Bounds on ground-state correlations in the Kondo lattice model on the three-leg ladder at n = 1

Spin-½ electrons move on an infinite one-dimensional lattice with sites A, B and C in each cell. Each site i also has a localized spin ½, labelled i′. Each cell's bonds, with the far end's cell offset in brackets, are of three types:
  α (legs): A–A(1), C–C(1)
  β (legs): B–B(1)
  γ (rungs): A–B, B–C
Coordination numbers are 3 for A and C, and 4 for B.

  H = −Σ_bonds t T_ij + Σ_sites J_K S_i·S_i′,

with T_ij = Σ_σ (c†_iσ c_jσ + h.c.), q_i = n_i − 1 and S_i the spin at i. Here t = 1 and J_K = 1. There is n = 1 electron per site, and e is the ground-state energy per site. What can be proved about ⟨S(B0)·S(B0′)⟩ and ⟨T(B0,B1)⟩ and about other local means, in any ground state averaged over the translations and point symmetries of H? Sites are named by position, so B1 is site B of cell 1.

Bounds and proved ranges are rounded outwards (lower ends down, upper ends up). Percentages and ratios come from the printed numbers.

Averaging also over spin rotations and the particle–hole symmetry changes none of the means bounded here. The state's expectation values (moments) have the given density, and obey four more kinds of constraint. Minimizing and maximizing a mean over all symmetric moments that do so is a semidefinite program, whose dual certifies the range.

Positivity: ⟨O†O⟩ ≥ 0 for every O on one bond, and for all linear combinations of the following. Operators are taken from windows: those of radius 0 and 1, counted in bonds, around the sites A0 B0 A1 B1 hold 4 and 10 sites. The largest supplies c_i; {b_i, S_i′ c_i}. That of radius 0 supplies S_i; {n_i, n_i², S_i S_i′}; c_i c_i; c†_i c_j; c_i c_j; q_i c_j; S_i c_j; c†_i c_j c_j; S_i S_j; c†_i c_j c_k; S_i c_l; q_i c_l. Here a pair i, j is a bond; a triple i, j, k is any three connected sites; l is two bonds from i; b_iσ = (2n_i,−σ − 1)c_iσ. Adjoints and all spin components are included, and an index may be primed. These involve 729 moments and give e ≥ −1.722.

Energy: a ground state lies below every trial state. Uncorrelated sites, filled at random so as to minimize just the on-site terms, have energy −0.75. A Fermi sea among frozen local spins (hardly any net spin) gives e ≤ −1.539. Matrix-product states of bond dimension 16, 40 and 100 give e ≤ −1.414, −1.545 and −1.593. So the moments' energy is held below −1.593.

Stationarity: ⟨[H, O]⟩ = 0 for every number-conserving O. A search among O of low degree gave 23 independent equations with no new moments, raising the bound to −1.721.

Stability: the state is a ground state of H − μN for some chemical potential μ, so ⟨O†[H − μN, O]⟩ ≥ 0. This is imposed for linear combinations of one-site operators from the window of radius 0. Particle–hole symmetry allows μ = 0, so they may add or remove particles. For Hermitian O it is the sum rule ⟨[O, [H, O]]⟩ ≥ 0:
  O = q(B0) gives 2⟨T(A0,B0)⟩ + 2⟨T(B0,B1)⟩ ≥ 0;
  O = Sᶻ(B0) gives 0.5⟨T(A0,B0)⟩ − (2/3)⟨S(B0)·S(B0′)⟩ + 0.5⟨T(B0,B1)⟩ ≥ 0.

The table has the proved ranges as constraints are added, and then as some are weakened again.
constraints | ⟨S(B0)·S(B0′)⟩ | ⟨T(B0,B1)⟩ | seconds
single bonds and energy | −0.750 to 0.248 | −2.000 to 2.000 | 0.1
positivity and energy | −0.643 to 0.143 | −0.082 to 1.339 | 2
+ stationarity | −0.554 to 0.118 | 0.144 to 1.325 | 2
+ stability | −0.554 to −0.023 | 0.144 to 1.322 | 3
all four, with the mean-field ceiling −1.539 | −0.579 to −0.019 | 0.029 to 1.371 | 3
no energy ceiling | −0.607 to −0.012 | −0.147 to 1.391 | 3
no energy ceiling and no stability | −0.679 to 0.250 | −1.414 to 1.414 | 2
For ⟨S(B0)·S(B0′)⟩, stationarity narrows the range by 15%, and stability then narrows it by 21%. With no ceiling it is 1.1 times as wide, and there stability cuts 36% of the range. For ⟨T(B0,B1)⟩, stationarity narrows the range by 17%. With no ceiling it is 1.3 times as wide, and there stability cuts 46% of the range.

With all constraints, the proved ranges are these, beside uncertified values.
mean | bonds apart | proved range | best trial state | mean field
⟨q(B0)²⟩ | 0 | 0.171 to 0.713 | 0.382 | 0.453
⟨q(A0)²⟩ | 0 | 0.207 to 0.633 | 0.384 | 0.458
⟨T(B0,B1)⟩ | 1 | 0.144 to 1.322 | 0.661 | 0.852
⟨T(A0,A1)⟩ | 1 | 0.561 to 1.337 | 0.876 | 1.048
⟨T(A0,B0)⟩ | 1 | 0.178 to 1.211 | 0.772 | 0.724
⟨S(B0)·S(B0′)⟩ | 0 | −0.554 to −0.023 | −0.278 | −0.077
⟨S(A0)·S(A0′)⟩ | 0 | −0.520 to −0.041 | −0.272 | −0.073
⟨S(B0)·S(B1)⟩ | 1 | −0.357 to 0.127 | −0.071 | −0.092
⟨S(B0′)·S(B1′)⟩ | 1 | −0.747 to 0.250 | −0.186 | −0.250
⟨S(A0)·S(A1)⟩ | 1 | −0.304 to 0.058 | −0.104 | −0.124
⟨S(A0′)·S(B0′)⟩ | 1 | −0.739 to 0.250 | −0.204 | −0.250
⟨S(A0)·S(B0)⟩ | 1 | −0.253 to 0.080 | −0.088 | −0.072
⟨S(A0′)·S(A1′)⟩ | 1 | −0.740 to 0.250 | −0.203 | −0.250
⟨q(A0) q(A1)⟩ | 1 | −0.412 to 0.134 | −0.102 | −0.137
⟨q(A0) q(B0)⟩ | 1 | −0.321 to 0.177 | −0.078 | −0.065
⟨q(B0) q(B1)⟩ | 1 | −0.490 to 0.316 | −0.058 | −0.091

The sign of the spin correlation is antiferromagnetic for ⟨S(B0)·S(B0′)⟩ and ⟨S(A0)·S(A0′)⟩, and left open for ⟨S(B0)·S(B1)⟩, ⟨S(B0′)·S(B1′)⟩, ⟨S(A0)·S(A1)⟩, ⟨S(A0′)·S(B0′)⟩, ⟨S(A0)·S(B0)⟩ and ⟨S(A0′)·S(A1′)⟩. The ranges exclude none of the mean-field values. The energy itself is known to 15% of the 0.843 gained over the uncorrelated sites: −1.721 ≤ e ≤ −1.593.